The mean radius and mean inverse radius of a quark pair in the Cornell potential, for l = 1

One particle moves in the 3D continuum with H = −½∇² + V, where V = −1/(4r) + r. Its lowest state with angular momentum l = 1 is ψ, with energy E₀. Enclose the mean radius ⟨r⟩ and the mean inverse radius ⟨1/r⟩, using trial functions that are r exp(−κr) times a polynomial of n terms. Bounds are rounded outwards. Widths are taken from the printed bounds; other table entries, intermediate steps and diagnostics use unrounded values.

The bound τ is rounded up, except where it multiplies another number. The table's energies E are rounded up too.

As r is convex in 1/r, it lies above its tangent at r = 2, 4 − 4/r. So V ≥ 4 − 17/(4r), and the second l = 1 level is at least β = 4 − (17/4)²/18 = 863/288 ≈ 2.996.

Take the radial trial function φ = (1 + 5r)g, with g = r exp(−2r). Averages over the density g²r² are [rᵏ] = (k + 4)!/(24×4ᵏ). Hφ = hg, with h = −25/(4r) + 107/4 − 9r + 5r². The squared norm is 1 + 25/2 + 375/8 = 483/8, while [(1 + 5r)h] = −25/4 − 9/2 + 2495/16 − 75 + 2625/32 = 4871/32 ≈ 152.219 and [h²] = 625/12 − 2675/8 + 13249/16 − 680 + 10455/16 − 4725/16 + 2625/16 = 9311/24 ≈ 387.958. So E ≈ 2.5212, which before rounding leaves the variance σ² ≈ 0.069253. By Temple and Eckart, φ's angle to ψ has tan θ ≤ τ = σ/(β − E) = 0.26316/0.47531 ≈ 0.5537.

A small angle alone does not bound an unbounded A. But expanding ⟨ψ|A|φ⟩ about either state shows that their means differ by at most τ(Δ + Δ_ψ), where Δ and Δ_ψ are the standard deviations of A in φ and ψ. For A = r, φ has ⟨A⟩ = 3265/1932 ≈ 1.690 and ⟨A²⟩ = 530/161, so Δ = 0.6603. The gap limits ψ's spread: Aψ's excited part has the energy ½⟨A′²⟩, so Δ_ψ² ≤ ⟨A′²⟩/(2(β − E)) ≤ 1.026². So ⟨A⟩ ≤ 1.690 + 0.5537×(0.6603 + 1.026) ≈ 2.624. From below, A ≥ 0 is enough (Weinhold): ⟨A⟩ ≥ ⟨ψ|A|φ⟩²/1.690 ≥ (1.690 − 0.5537×0.6603)²/(1.690(1 + τ²)) ≈ 0.7943.

For A = 1/r, φ has ⟨A⟩ = 338/483 ≈ 0.6998 and ⟨A²⟩ = 872/1449, so Δ = 0.3348. For l = 1, the kinetic energy T obeys T/2 − 1/(4r) ≥ −1/64, so T ≤ 2(H + 1/64), and Hardy's 1/r² ≤ 8T/9 gives Δ_ψ² ≤ 4.510 − ⟨A⟩² ≤ 2.104², with the lower bound found next. So ⟨A⟩ ≤ 0.6998 + 0.5537×(0.3348 + 2.104) ≈ 2.1. From below, A ≥ 0 is enough (Weinhold): ⟨A⟩ ≥ ⟨ψ|A|φ⟩²/0.6998 ≥ (0.6998 − 0.5537×0.3348)²/(0.6998(1 + τ²)) ≈ 0.2894.

Each row takes the round κ with the least τ, in a range set by a numerical estimate of ⟨r⟩, with round coefficients up to n = 2 and Ritz vectors beyond, all evaluated in exact rationals. The times leave out the search:
n | κ | ms | E | σ | τ | ⟨r⟩ in φ | in ψ | ⟨1/r⟩ in φ | in ψ
1 | 4/3 | 0.4 | 2.59723 | 0.600 | 1.51 | 1.875 | [0.06, 4.82] | 0.6667 | [0.00, 4.49]
2 | 2 | 0.7 | 2.52123 | 0.263 | 0.554 | 1.690 | [0.79, 2.63] | 0.6998 | [0.28, 2.05]
3 | 7/3 | 2 | 2.50831 | 0.114 | 0.234 | 1.750 | [1.38, 2.14] | 0.6652 | [0.50, 1.22]
4 | 2 | 2 | 2.50433 | 0.0607 | 0.124 | 1.729 | [1.55, 1.93] | 0.6678 | [0.586, 0.957]
6 | 8/3 | 2 | 2.50369 | 0.0155 | 0.0315 | 1.725 | [1.685, 1.776] | 0.6682 | [0.648, 0.742]
8 | 10/3 | 3 | 2.50366 | 0.00120 | 0.00244 | 1.7248 | [1.7218, 1.7288] | 0.6682 | [0.6667, 0.6739]
12 | 10/3 | 6 | 2.50366 | 2.66×10⁻⁵ | 5.41×10⁻⁵ | 1.72479 | [1.72472, 1.72488] | 0.66825 | [0.66821, 0.66838]

The last intervals are 0.0093% and 0.025% of their middles wide. Finite differences (uncertified) give ⟨r⟩ = 1.725 and ⟨1/r⟩ = 0.6682, and the rest of the spectrum from 3.75, so β keeps 40% of the gap. The worked φ's true tan θ is 0.082, against 0.56. For ⟨r⟩, the true Δ_ψ is 0.602, against the last row's bound of 1.01.